Weighted clusters for the spin-1/2 Heisenberg model on the square-octagon lattice with the diameters of its octagons, J = (1, 1, 1)

Spins 1/2 sit on the infinite square-octagon lattice with the diameters of its octagons. Its 2D cell has four sites (A1 to A4), and A4(0,−1) is A4 shifted by (0,−1) cells. Each cell's ten bonds form three symmetry classes:
class 1, J₁ = 1: A1–A2, A1–A3, A2–A4, A3–A4 (making squares)
class 2, J₂ = 1: A1–A4(0,−1), A2–A3(1,0) (making dimers)
class 3, J₃ = 1: A1–A4(1,−1), A1–A4(−1,−1), A2–A3(1,1), A2–A3(1,−1) (diameters, making chains)
H = Σ J Sᵢ·Sⱼ counts each bond once, with ħ = 1. Bound the ground-state energy per site, e.

Bounds are rounded outwards (lower ones down, upper ones up), and a tiny safety margin can shift even round values. Unless stated otherwise, gaps and percentages come from the printed numbers.

Let c₁, c₂, c₃ be the means of ⟨S·S⟩ over each class. Then e = c₁ + 0.5 c₂ + c₃. Adding angular momenta shows 2c₁ + c₂ + 2c₃ ≥ −7/4 on a five-arm star (A1, A2, A3, A4(0,−1), A4(1,−1), A4(−1,−1)). Multiplying by 0.5 gives e ≥ −0.8750.

Any state bounds e from above. These repeat a unit along the given cell vectors, perhaps with commuting or disjoint gates on top, so that interval arithmetic can evaluate them on the infinite lattice.
optimized unit | repeated by | e ≤
16 unentangled spins | (2,0) (0,2) | −0.5295
16 spins with 40 commuting gates exp(−iθSᶻSᶻ), one a bond, in local axes | (2,0) (0,2) | −0.6674
one 16-site cluster | (2,0) (0,2) | −0.6255
one 16-site cluster joined by four 4-site gates | (2,0) (0,2) | −0.6757

For Anderson's cluster bound, spread one cell's total couplings, 4 for c₁, 2 for c₂ and 4 for c₃, over the matching terms in a cluster, to make an operator W. Averaged over its symmetry copies, ⟨W⟩ = 4e in the ground state, so e ≥ λ/4 for its lowest eigenvalue λ. The weights can be tuned, and other terms added with weights that cancel over equivalent places, since neither changes that average. These are six of 50 clusters tried with tuned weights, each the best trade-off of bound and simplicity in its size range, except III, picked as a weaker contrast:
I, A1 with its five neighbours and one further site: A1, A4(0,−1), A2, A3, A4, A4(1,−1), A4(−1,−1)
II, A1 with its five neighbours and two further sites: A1, A4(0,−1), A2, A3, A4, A1(0,1), A4(1,−1), A4(−1,−1)
III, a square with four of its twelve neighbours: A1, A2, A3(1,−1), A4(1,−1), A1(1,0), A2(0,−1), A3(1,0), A4(0,−1)
IV, A1 with its five neighbours and five further sites: A1, A4(0,−1), A2, A3, A4, A4(1,−1), A4(−1,−1), A1(1,0), A1(−1,0), A2(−1,0), A3(1,0)
V, A1 with its five neighbours and seven further sites: A1, A4(0,−1), A2, A3, A4, A4(1,−1), A4(−1,−1), A2(−1,−1), A3(1,−1), A2(0,−1), A3(0,−1), A1(1,0), A1(−1,0)
VI, a class-1 square with four of its twelve neighbours and eight further sites: A1, A2, A4, A3, A1(0,1), A2(−1,0), A3(1,0), A4(0,−1), A1(1,0), A1(−1,0), A2(0,1), A2(0,−1), A3(0,1), A3(0,−1), A4(1,0), A4(−1,0)

The table has certified lower bounds on e, with the number of free weights in brackets. The gap is from a row's best bound to the best trial state's energy, relative to that energy's magnitude, 0.6757.
cluster | sites | bonds by class | equal weights | tuned weights | added pair terms | added four-site terms | gap | seconds
I | 7 | 4+1+2 | −0.9526 | −0.8751 (1) | −0.8751 (2) | none free | 30% | <0.1
II | 8 | 4+2+2 | −0.9402 | −0.8747 (2) | −0.8645 (5) | −0.8645 (15) | 28% | 0.2
III | 8 | 4+4+4 | −1.0176 | none free | none free | none free | 51% | <0.1
IV | 11 | 6+5+4 | −0.9203 | −0.8285 (5) | −0.7841 (14) | −0.7783 (61) | 15% | 5
V | 13 | 8+5+6 | −0.8677 | −0.8067 (7) | −0.7772 (26) | not run | 15% | 2
VI | 16 | 12+4+8 | −0.8099 | −0.7867 (1) | −0.7546 (4) | not run | 12% | 21
On VI, tuned weights close 17% of the gap from −0.8099 and added pair terms 24%. The 7 sites of I beat the 8 of III by 0.1425.

Number the sites of VI from 1 to 16. Each row's terms share its weight evenly.
for | terms | equal weight | mean in a ground state of that W | tuned weight
c₁ | 1–2, 1–4, 2–3, 3–4 | 4/3 | −0.472 | 0.8
c₁ | 5–11, 5–13, 6–10, 6–16, 7–9, 7–15, 8–12, 8–14 | 8/3 | −0.267 | 3.2
c₂ | 1–8, 2–7, 3–5, 4–6 | 2 | −0.108 | 2
c₃ | 5–15, 5–16, 6–13, 6–14, 7–11, 7–12, 8–9, 8–10 | 4 | −0.420 | 4
Equal weights let c₁ be −0.472 on 1–2 but −0.267 on the equivalent 5–11. Tuning gives these two terms the weights 0.20 and 0.40, and both means become −0.302 in a mixture of the tuned W's lowest states. For total Sᶻ = 1, 2, 3, 4, 5, W's lowest levels are −3.1482, −3.1482, −3.1482, −3.0077, −1.8415, and no other sector goes below the least of them. With these rounded weights, interval Cholesky factorization proves W ≥ −3.1482, so e ≥ −0.7871. The table's −0.7867 comes from a separate certificate, with the weights tuned to seven decimals.

That optimum still tells apart operators that the lattice makes equivalent. Added terms equalize the sets (a) and (b) in turn, each the best of up to four tried, using two of the three further free weights.
set | added terms | mean just before its turn | weight
(a) | S·S on 5–6, 5–7, 6–8, 7–8 | 0.160 | −1.5
(a) | S·S on 9–12, 10–14, 11–15, 13–16 | 0.246 | 1.5
(b) | S·S on 1–6, 1–7, 2–5, 2–8, 3–6, 3–7, 4–5, 4–8 | −0.045 | −0.5
(b) | S·S on 1–12, 1–14, 2–9, 2–15, 3–11, 3–13, 4–10, 4–16 | 0.063 | 0.5
The four earlier weights are now 0.3, 3.7, 2, 4. With this rounding, W ≥ −3.0194, so e ≥ −0.7549, a gain of 0.0322. With unrounded weights, the two steps bring 83% and 17% of the gain. The table's −0.7546 comes from a separate certificate, with all four free weights tuned to seven decimals.

The best lower bound is the table's entry for VI with added pair terms, whose certificate isn't printed. So −0.7546 ≤ e ≤ −0.6757, which is 0.1462 to 0.2251 below the unentangled state's −0.5295. Diagonalizing 20 sites with periods (2,−1) (1,2) gives an uncertified −0.6328, which the upper bound rules out for the infinite lattice.
uncertified mean | optimum of cluster VI | best trial state | difference × coefficient in e
c₁ | −0.2825 | −0.2937 | −0.0112
c₂ | −0.1992 | −0.1275 | 0.0359
c₃ | −0.3724 | −0.3183 | 0.0541
The last column adds up to 0.0788, which differs from cluster VI's gap of 0.0789 owing to rounding.

Retuning cluster V, without added terms, at other values of J₃ gives these bounds, beside its uncertified means:
J₃ | e ≥ | c₁ | c₂ | c₃
0.25 | −0.6039 | −0.43 | −0.29 | −0.10
0.5 | −0.6465 | −0.41 | −0.24 | −0.24
0.75 | −0.7181 | −0.36 | −0.23 | −0.33
1.25 | −0.9048 | −0.29 | −0.22 | −0.41
1.5 | −1.0088 | −0.26 | −0.21 | −0.42
2 | −1.2271 | −0.24 | −0.19 | −0.45
Used as a trial state at another J₃, the original ground state has energy e + (c₃)(J₃ − 1), which can't be below that row's bound. Since e ≤ −0.6757, J₃ = 2 gives c₃ ≥ (−1.2271 + 0.6757)/1 ≥ −0.552 and J₃ = 0.25 gives c₃ ≤ (−0.6039 + 0.6757)/(−0.75) ≤ −0.095.